Sums of squares for a spin-½ chain with XXZ, ZXX, XYY and YYX terms

Each site n ∈ ℤ has a spin ½, with Pauli matrices Xₙ, Yₙ, Zₙ, and

H = Σₙ [−XₙXₙ₊₁Zₙ₊₂ − ZₙXₙ₊₁Xₙ₊₂ + 0.5 (XₙYₙ₊₁Yₙ₊₂ + YₙYₙ₊₁Xₙ₊₂)].

Bound the ground-state energy per site, e, by writing H as a constant plus squares.

Bounds are rounded outwards (lower ones down, upper ones up), but values after ≈ are rounded to the nearest. Gaps come from the printed numbers.

Term by term, e ≥ −3. Anticommuting terms do better, with a term shared among its translates where that helps: (−(1/3)X₁X₂Z₃ − (1/3)X₂X₃Z₄ − (1/3)X₃X₄Z₅)² = 1/3, (−(1/3)Z₁X₂X₃ − (1/3)Z₂X₃X₄ − (1/3)Z₃X₄X₅)² = 1/3, ((1/6)Y₁Y₂X₃ + (1/6)Y₂Y₃X₄ + (1/6)Y₃Y₄X₅)² = 1/12 and ((1/6)X₁Y₂Y₃ + (1/6)X₂Y₃Y₄ + (1/6)X₃Y₄Y₅)² = 1/12, so e ≥ −√(1/3) − √(1/3) − √(1/12) − √(1/12) ≥ −1.733.

A square A†A has a nonnegative mean, and a Pauli string's lies in [−1, 1]. Write ≃ for equality once summed over translates.
A = 3X₄ + 3iZ₁Y₂ − 5Z₂X₃ + 3Y₂Z₃Y₄ has A†A = 52 − 30Z₁X₂X₃ + 30X₂Y₃Y₄ − 30Z₂X₃X₄ ≃ 52 + 30X₁Y₂Y₃ − 60Z₁X₂X₃.
B = 3X₁ − 5X₂Z₃ + 3iY₃Z₄ + 3Y₁Z₂Y₃ has B†B = 52 − 30X₁X₂Z₃ + 30Y₁Y₂X₃ − 30X₂X₃Z₄ ≃ 52 − 60X₁X₂Z₃ + 30Y₁Y₂X₃.
The summand of H is then ≃ (1/60) A†A + (1/60) B†B − 26/15, so e ≥ −26/15 ≈ −1.7333. That does no better than the anticommuting sets.

Matrix-product states of bond dimension χ give e ≤ −1.275 (χ = 2), −1.346 (χ = 4), −1.353 (χ = 8) and −1.354 (χ = 16 to 32). From its unrounded means, the best has ⟨A†A⟩ = 11.4 and ⟨B†B⟩ = 11.4. With their weights these contribute 0.190 + 0.190 = 0.380, which up to rounding is its excess over −26/15. The best product state found has −0.770, which puts the correlation energy at about 0.584. Gaps to −1.354 below are fractions of that.

A semidefinite program finds the best squares built from all strings, of limited length, in a window of sites, with leftover terms of H bounded by their size:

most factors | most sites spanned | window | strings | e ≥ | gap | time
1 | 1 | 4 | 13 | −3 | 282% | 0.01 s
1 | 1 | 12 | 37 | −3 | 282% | 0.01 s
2 | 2 | 4 | 40 | −1.788 | 74% | 0.02 s
2 | 2 | 10 | 112 | −1.765 | 70% | 0.3 s
2 | 3 | 6 | 100 | −1.505 | 26% | 0.2 s
3 | 3 | 4 | 112 | −1.599 | 42% | 0.1 s
3 | 3 | 6 | 208 | −1.433 | 14% | 2 s
2 | 3 | 10 | 184 | −1.477 | 21% | 2 s

So −1.433 ≤ e ≤ −1.354. The lower bound comes from the row (3, 3, 6), by a separate certificate that is not printed. The row (2, 3, 6) falls from −1.505 to −1.579 when the squares may not use Xₙ anywhere, −1.537 without XₙZₙ₊₁, −1.537 without ZₙXₙ₊₁, −1.531 without YₙXₙ₊₁, −1.531 without XₙYₙ₊₁, −1.530 without ZₙYₙ₊₁, −1.530 without YₙZₙ₊₁ and −1.515 without XₙXₙ₊₁. Other strings, which it uses no more than these, were not tested.

uncertified mean | best row's optimum | trial state
XₙXₙ₊₁Zₙ₊₂ | 0.518 | 0.473
ZₙXₙ₊₁Xₙ₊₂ | 0.518 | 0.473
XₙYₙ₊₁Yₙ₊₂ | −0.397 | −0.407
YₙYₙ₊₁Xₙ₊₂ | −0.397 | −0.407